Sturmian bounds for H₈⁷⁺ as a square antiprism

Nuclei 1–4 (charge 1) are at height z = 1.6, 2.8 from the z axis, at azimuths 0°, 90°, 180° and 270°; nuclei 5–8 (charge 1) are at height z = −1.6, 2.8 from the z axis, at azimuths 45°, 135°, 225° and 315°. They are held fixed. An electron in ℝ³, at distances r₁, …, r₈ from them, has H = −½Δ − 1/r₁ − … − 1/r₈ in atomic units. We enclose its ground energy E.

Bounds are rounded outwards (lower ones down, upper ones up). Gaps come from the printed bounds.

The point group D₄d makes all 8 sites equivalent. The table gives the distances Rᵢⱼ, the potential of the other charges Zⱼ, and ⟨H⟩ (rounded up) in each nucleus's own 1s orbital. Distances, overlaps and matrices are shown rounded, but used unrounded.
site | to 1 | to 2 | to 3 | to 4 | to 5 | to 6 | to 7 | to 8 | Σ Zⱼ/Rᵢⱼ | 1s energy
1 | 0 | 3.96 | 5.6 | 3.96 | 3.85 | 6.08 | 6.08 | 3.85 | 1.53 | −2.02
Site 1 gives E ≤ −2.02, and merging all 8 units of charge gives E ≥ −32.

In the inner product of −½Δ + k²/2, k/rᵢ = Σₙ Pᵢₙ/n, where Pᵢₙ projects on the n² Sturmians of shell n about site i (hydrogen orbitals, all with exponent k). So H ≥ −k²/2 exactly when K = Σ ZᵢPᵢₙ/n is at most k (Birman–Schwinger). Past shell N, replacing 1/n by 1/(N+1) raises K and gives a lower bound on E, while replacing it by 0 gives an upper bound. As Σₙ Pᵢₙ = 1, either leaves a finite matrix.

For N = 1, K ≤ 4 + ½Σ ZᵢPᵢ₁, and that sum's nonzero eigenvalues are those of Mᵢⱼ = S(Rᵢⱼ)Zⱼ, with the overlap S(R) = (1+kR)e^(−kR). For a positive v, the top one lies between the least and greatest (Mv)ᵢ/vᵢ (Collatz–Wielandt). At k = 4.6, S(3.85) = 3.8×10⁻⁷ and the rest are under 0.0005. Each row sums to 1 + 2×3.8×10⁻⁷ + …, which unrounded is at most 1.001. So K ≤ 4 + 1.001/2 ≤ 4.6, and E ≥ −10.58.
For the upper bound, K ≥ Σ ZᵢPᵢ₁. At k = 1.2, S(3.85) = 0.055, S(3.96) = 0.050, S(5.6) = 0.0093 and S(6.08) = 0.0056. Each row sums to 1 + 2×0.055 + 2×0.050 + 0.0093 + 2×0.0056, which unrounded is at least 1.230. So K reaches 1.230 ≥ 1.2, and E ≤ −0.72.

More shells, with k tuned, give these bounds in interval arithmetic. Only functions invariant under D₄d are needed, as the ground state is positive.
N | functions | tail 8/(N+1) | lower | upper | gap/(−E) | time
1 | 1 | 4 | −10.2 | −0.7 | 413% | 9 ms
2 | 4 | 8/3 | −5.56 | −1.00 | 198% | 8 ms
3 | 10 | 2 | −3.79 | −1.39 | 104% | 9 ms
4 | 20 | 8/5 | −2.91 | −1.76 | 50% | 8 ms
6 | 56 | 8/7 | −2.38 | −2.19 | 8.3% | 20 ms
8 | 120 | 8/9 | −2.322 | −2.278 | 1.9% | 40 ms
12 | 364 | 8/13 | −2.308 | −2.295 | 0.56% | 0.2 s
16 | 816 | 8/17 | −2.3045 | −2.2997 | 0.21% | 1.0 s
20 | 1540 | 8/21 | −2.3036 | −2.3010 | 0.11% | 4.0 s
From N = 12 to 20 the gap falls like N^−3.2. The upper bound passes site 1's −2.02 by N = 6. An uncertified Ritz calculation in 380 Gaussians gives −2.3026.

A cut only misprices the weight beyond it. Here, uncertified, are the N = 20 trial state's weights ⟨Pᵢₙ⟩ in percent, the Gaussians' ⟨1/rᵢ⟩ = −∂E/∂Zᵢ, and the same derivative of the N = 2 lower bound.
site | n=1 | 2 | 3 | 4 | 5 | 6 | 7 | n>7 | ⟨1/rᵢ⟩ | at N=2
1 | 4.5 | 7.1 | 13.1 | 21.1 | 23.2 | 15.8 | 7.4 | 7.8 | 0.321 | 1.39
So ⟨−½Δ⟩ ≈ −2.303 + 8×0.321 ≈ 0.27.

Multiplying every length by t, at N = 16, with the nuclear repulsion U ≥ 6.126/t:
t | E | gap/(−E) | E + U at least
0.25 | [−7.4382, −7.4368] | 0.019% | 17.0
0.5 | [−4.2229, −4.2210] | 0.045% | 8.02
0.75 | [−2.9709, −2.9680] | 0.098% | 5.19
1 | [−2.3045, −2.2997] | 0.21% | 3.82
1.25 | [−1.8944, −1.8860] | 0.45% | 3.00
1.5 | [−1.623, −1.607] | 1.0% | 2.46
2 | [−1.314, −1.264] | 4.0% | 1.74